The best shape of cluster for the t–J model on the square-hexagon-dodecagon lattice at n = 5/12

Spin-½ electrons move on an infinite two-dimensional lattice with sites A, B, C, D, E, F, G, L, M, O, Q and R in each cell, and the operators c are projected so that no site is doubly occupied. Each cell's bonds, with the far end's cell offset in brackets, are of three types:
  α: A–B, C–D, E–F, G–L, M–O, Q–R
  β: A–R, B–C, D–E, F–G, L–M, O–Q
  γ: A–F(1,0), R–G(1,0), B–M(0,1), C–L(0,1), O–E(1,−1), Q–D(1,−1)
Each site has three bonds.

  H = Σ_bonds [−t T_ij + J(S_i·S_j − (1/4) n_i n_j)],

with T_ij = Σ_σ (c†_iσ c_jσ + h.c.), n_i = n_i↑ + n_i↓ and S_i the spin at i. Here t = 1 and J = 0.5. There are n = 5/12 electrons per site, or 5 per cell, and e is the ground-state energy per site.

Which of these clusters of seven sites gives the highest lower bound on e? Sites are named by position, so B10 is site B of cell (1,0).
  (a) A00 B00 C00 D00 E00 F00 F10
  (b) A00 B00 C00 D00 E00 R00 G10
  (c) A00 B00 C00 M01 F10 G10 L10
  (d) A00 B00 C00 D00 F01 G01 L01
  (e) A00 B00 C00 O01 Q01 E10 F10
  (f) A00 B00 C00 R00 M01 O01 F10
  (g) A00 B00 C00 L01 M01 E10 F10
  (h) A00 B00 C00 L01 M01 O01 E10
  (i) A00 B00 C00 M01 O01 E10 F10

Bounds are rounded outwards (lower ones down, upper ones up). Gaps come from the printed numbers.

Averaging a ground state over the lattice's symmetries keeps its energy and gives equivalent terms equal means. All sites are equivalent. So if a cluster operator h has the same total coefficient, for each type of term, as one cell of H − μ Σ n_i, then 12e − 5μ = ⟨h⟩, which is at least the lowest level λ of h over all sectors of particle number and Sᶻ. Each bound has its own best μ, and a cluster's means refer to a mixture of the lowest states of h with the right density. A cell has six α bonds, six β bonds and six γ bonds, so with the sites numbered as listed, equal weights are:
cluster | bonds | shape | weight of a bond (α, β, γ) | of a site
(a) | α 12 34 56, β 23 45, γ 17 | path | 2, 3, 6 | 12/7
(b) | α 12 34, β 16 23 45, γ 67 | path | 3, 2, 6 | 12/7
(c) | α 12 67, β 23 56, γ 15 24 | tree | 3, 3, 3 | 12/7
(d) | α 12 34 67, β 23 56, γ 37 | tree | 2, 3, 6 | 12/7
(e) | α 12 67, β 23 45, γ 17 46 | path | 3, 3, 3 | 12/7
(f) | α 12 56, β 14 23, γ 17 25 | tree | 3, 3, 3 | 12/7
(g) | α 12 67, β 23 45, γ 17 25 34 | 4-ring, three dangling sites | 3, 3, 2 | 12/7
(h) | α 12 56, β 23 45, γ 25 34 67 | 4-ring, three dangling sites | 3, 3, 2 | 12/7
(i) | α 12 45 67, β 23, γ 17 24 56 | 6-ring, one dangling site | 2, 6, 2 | 12/7

Upper bounds come from trial states. Uncorrelated sites, filled at random, have energy −25/768. A Fermi sea with one fixed spin direction on each site (a net spin of 0.21 per site) gives e ≤ −0.7155. Separate strips holding 17/18 of the bonds, in matrix-product states of bond dimension 120, give e ≤ −0.7955. A gap is the distance from a lower bound to −0.7955, relative to the energy −25/768 + 0.7955 ≈ 0.7629 gained over the uncorrelated sites.

Each bound is at its best μ. N lists the particle numbers in one optimal mixture, with uncertified probabilities.
cluster | equal weights | optimized weights | gap | N | seconds
(a) | −1.1171 | −1.0370 | 32% | 2 (0.16), 3 (0.77), 4 (0.07) | 0.3
(b) | −1.1171 | −1.0370 | 32% | 2 (0.16), 3 (0.77), 4 (0.07) | 0.4
(c) | −1.0247 | −0.9704 | 23% | 2 (0.08), 3 (0.92) | 0.4
(d) | −1.0621 | −0.9605 | 22% | 2 (0.08), 3 (0.92) | 0.5
(e) | −1.0344 | −1.0200 | 29% | 2 (0.08), 3 (0.92) | 0.3
(f) | −1.0142 | −0.9403 | 19% | 2 (0.08), 3 (0.92) | 0.4
(g) | −1.0202 | −0.9611 | 22% | 2 (0.11), 3 (0.87), 4 (0.02) | 0.3
(h) | −0.9856 | −0.9341 | 18% | 2 (0.109), 3 (0.866), 4 (0.025) | 0.4
(i) | −1.0197 | −0.9412 | 19% | 2 (0.149), 3 (0.786), 4 (0.065) | 0.4

Cluster (h) is best either way. Reweighting helps (d) most, by 0.1016.

The weights of (b), at μ = −1.51, round to
  h = −4.4 T_12 − 1.6 T_34 − 4.22 T_16 − 1.7 T_23 − 0.08 T_45 − 6 T_67 + 1.71 S_1·S_2 + 1.29 S_3·S_4 + 0.92 S_1·S_6 + 1.47 S_2·S_3 + 0.61 S_4·S_5 + 3 S_6·S_7 − 0.63 n_1 n_2 − 0.12 n_3 n_4 − 1.09 n_1 n_6 + 0.11 n_2 n_3 + 0.23 n_4 n_5 − 0.75 n_6 n_7 + 3.46 n_1 + 3.02 n_2 + 1.34 n_3 + 0.85 n_4 + 0.04 n_5 + 5.67 n_6 + 3.74 n_7.
With 0, 1, 2, … electrons the lowest levels are about 0.00, −3.69, −4.892, −4.893, −4.895, −2.95, 2.17, 11.08. The proved minimum gives e ≥ [−4.8951 − 1.51 × 5]/12 ≥ −1.0371. A separate certificate, not shown, has less rounded coefficients, and its own minimum over all particle numbers gives −1.0370.

The weights of (f), at μ = −0.95, round to
  h = −5.23 T_12 − 0.77 T_56 − 2.8 T_14 − 3.2 T_23 − 2.28 T_17 − 3.72 T_25 + 1.76 S_1·S_2 + 1.24 S_5·S_6 + 2.52 S_1·S_4 + 0.48 S_2·S_3 + 1.2 S_1·S_7 + 1.8 S_2·S_5 − 0.47 n_1 n_2 − 0.28 n_5 n_6 + 0.34 n_1 n_4 − 1.09 n_2 n_3 + 0.28 n_1 n_7 − 1.03 n_2 n_5 + 3.28 n_1 + 4.4 n_2 + 0.62 n_3 + 0.59 n_4 + 1.71 n_5 + 0.52 n_6 + 0.28 n_7.
The levels are about 0.00, −4.71, −6.536, −6.533, −6.31, −5.66, −2.81, 5.16. The proved minimum gives e ≥ [−6.5361 − 0.95 × 5]/12 ≥ −0.9406. A separate certificate with less rounded coefficients gives −0.9403.

For (h), at μ = −0.83, h is the sum over rows of the coefficient times the average of the operators.
operators | equal share | mean at equal shares (uncertified) | optimized coefficient, rounded
T_ij on α bonds, total −6:
  T_12 | 1/2 | 0.67 | −2.56
  T_56 | 1/2 | 0.56 | −3.44
T_ij on β bonds, total −6:
  T_23 | 1/2 | 0.64 | −2.89
  T_45 | 1/2 | 0.66 | −3.11
T_ij on γ bonds, total −6:
  T_25 | 1/3 | 0.44 | −4.57
  T_34 | 1/3 | 0.60 | −0.85
  T_67 | 1/3 | 0.74 | −0.58
S_i·S_j on α bonds, total 3:
  S_1·S_2 | 1/2 | −0.03 | 1.07
  S_5·S_6 | 1/2 | −0.04 | 1.93
n_i n_j on α bonds, total −0.75:
  n_1 n_2 | 1/2 | 0.04 | −0.15
  n_5 n_6 | 1/2 | 0.16 | −0.6
S_i·S_j on β bonds, total 3:
  S_2·S_3 | 1/2 | −0.09 | 1.22
  S_4·S_5 | 1/2 | −0.05 | 1.78
n_i n_j on β bonds, total −0.75:
  n_2 n_3 | 1/2 | 0.12 | −0.63
  n_4 n_5 | 1/2 | 0.10 | −0.12
S_i·S_j on γ bonds, total 3:
  S_2·S_5 | 1/3 | −0.09 | 1.28
  S_3·S_4 | 1/3 | −0.06 | 0.06
  S_6·S_7 | 1/3 | −0.01 | 1.66
n_i n_j on γ bonds, total −0.75:
  n_2 n_5 | 1/3 | 0.21 | −0.27
  n_3 n_4 | 1/3 | 0.09 | −0.39
  n_6 n_7 | 1/3 | 0.03 | −0.09
n_i, total 9.96:
  n_1 | 1/7 | 0.29 | 0.4
  n_2 | 1/7 | 0.51 | 2.93
  n_3 | 1/7 | 0.39 | 0.68
  n_4 | 1/7 | 0.43 | 0.62
  n_5 | 1/7 | 0.47 | 3.51
  n_6 | 1/7 | 0.50 | 1.38
  n_7 | 1/7 | 0.33 | 0.44
The levels are about 0.00, −4.86, −7.058, −7.058, −7.056, −6.28, −3.40, 3.61. The proved minimum gives e ≥ [−7.0585 − 0.83 × 5]/12 ≥ −0.9341. Equal weights let ⟨T_67⟩ exceed ⟨T_25⟩ by 0.30, and the optimum brings both to about 0.55.

The gap 0.1386 of (h) splits among the terms of H by the difference of their uncertified means:
term | coefficient per site | mean in the bound | in the best trial state | part of the gap
T_ij on α bonds | −0.5 | 0.587 | 0.342 | 0.123
T_ij on β bonds | −0.5 | 0.609 | 0.575 | 0.017
T_ij on γ bonds | −0.5 | 0.552 | 0.566 | −0.007
S_i·S_j on α bonds | 0.25 | −0.040 | −0.013 | 0.007
n_i n_j on α bonds | −0.0625 | 0.102 | 0.143 | −0.003
S_i·S_j on β bonds | 0.25 | −0.073 | −0.057 | 0.004
n_i n_j on β bonds | −0.0625 | 0.102 | 0.106 | −0.0003
S_i·S_j on γ bonds | 0.25 | −0.048 | −0.056 | −0.002
n_i n_j on γ bonds | −0.0625 | 0.111 | 0.108 | 0.0002

Two shapes can share H, each adding its own λ. Pairing (h) with (i) gives −0.9314, and pairing it with (a), (b), (c), (d), (e), (f) or (g) gains nothing at this precision.

Result: −0.9314 ≤ e ≤ −0.7955, a gap of 18%. The lower bound comes from pairing (h) with (i), by a separate certificate that is not shown. The best mean-field energy found, −0.7155, is too high by 0.0800 to 0.2159.

With J tripled, the optimized bounds become (a) −1.1352, (b) −1.1352, (c) −1.1023, (d) −1.0903, (e) −1.1275, (f) −1.0746, (g) −1.0940, (h) −1.0663 and (i) −1.0618, so now (i) is best.